Ground state of 13 particles with the Coulomb repulsion 1/r in a hard-walled disc

13 identical classical particles are confined to the disc ρ ≤ 1 in 2 dimensions. Each of the 78 pairs adds v = 1/r, with r the straight-line distance. Enclose the lowest energy E₀ over all configurations.

Bounds, including the cost of any other n, are rounded outwards (lower ones down, upper ones up). Gaps come from the printed bounds.

The tangent in r² at r = 1.47 gives v ≥ 1.0204 − 0.15741r² (rounded outwards). All points lie in a ball of squared radius 1, so Σ_pairs r² ≤ 169, and E₀ ≥ 52.9. A regular 13-gon at ρ = 1 has the distances 0.479, 0.929, 1.326, 1.646, 1.87, 1.985. Unrounded, they give v = 2.0893, 1.0759, 0.75401, 0.60755, 0.53475, 0.50367, so E₀ ≤ 72.348.

The best of 600 numerical descents (12 mirror lines), with its particles grouped by ρ, and with distances and energies from the unrounded positions:
particles | ρ | azimuths φ (°) | nearest r | Σv within
1 | 0 | – | 1 | 0
12 | 1 | 0 30 60 90 120 150 180 210 240 270 300 330 | 0.518 | 59.8074
Pairs between rows add 12.0000. The total, verified and rounded up, gives E₀ ≤ 71.8074.

Let K(x, x′) = Σ_m K_m(ρ, ρ′) cos m(φ − φ′). If each K_m is a positive semidefinite form in a few functions of ρ, then Σ_ij K, with i = j included, is a sum of squares. Subtracting it and sharing the one-body terms among the pairs gives E₀ ≥ 78 min [v − 2K(x, x′) + W(x) + W(x′)] with W = −K(x, x)/12. With functions adapted to the trial configuration above, a semidefinite program picks K at sampled positions, and the minimum is then bounded rigorously on small cells that cover all positions. Its dual, the relaxed optimum, is a pair distribution that no configuration need have. The table gives its (uncertified) particle count and mean ρ in zones cut midway between the rows above, omitting zones with under 0.01 and merging neighbours whose means nearly coincide. Gaps are relative to 13a|v′(a)| = 25.1, with a = 0.518 the median nearest distance.
functions for m = 0, 1, … | relaxed optimum | lower bound | gap | seconds
3 1 1 1 | 13 at 1 | 64.68 | 28% | 5.7
4 2 1 1 1 1 | 0.01 at 0.23, 12.99 at 1 | 69.41 | 9.6% | 5.8
5 3 3 2 2 1 1 1 1 | 1 at ≈0, 12 at 1 | 71.619 | 0.75% | 7.3
6 5 4 4 3 3 3 2 2 1 1 1 1 | 1 at ≈0, 12 at 1 | 71.8037 | 0.015% | 6.6

A harmonic costs nothing on a thin ring where its own sum vanishes. On the trial's largest row, the unrounded angles give Σ_ij cos m(φ − φ′) = 0, 0, 0, 0, 0, 0, 0, 0, 0, 0, 0, 144 for m = 1 to 12. Most of the best kernel's gap of 0.0037 is lost in passing from sampled positions to whole cells.

The number n of particles with ρ < 0.5 is 1 in the trial and 1 in the best kernel's relaxed optimum. Once n is fixed, pairs with two, one or no particles there can have separate minima. For n = 1 a new kernel gives 12 × 0.91754241 + 66 × 0.92111654 ≥ 71.8042. One more kernel is made for n = 0 and one for n = 2 to 13 together (16 s in all), and each n takes the best bound from any kernel, the earlier ones included:
n | E, at least
0 | 72.3434
1 | 71.8042
2 | 72.6925
3 | 73.8787
4 to 13 | 75.0691
Every ground state thus has n = 1, and any other n costs at least 0.53 more. In all, 71.8042 ≤ E₀ ≤ 71.8074, a gap of 0.013% against the tangent's 75%.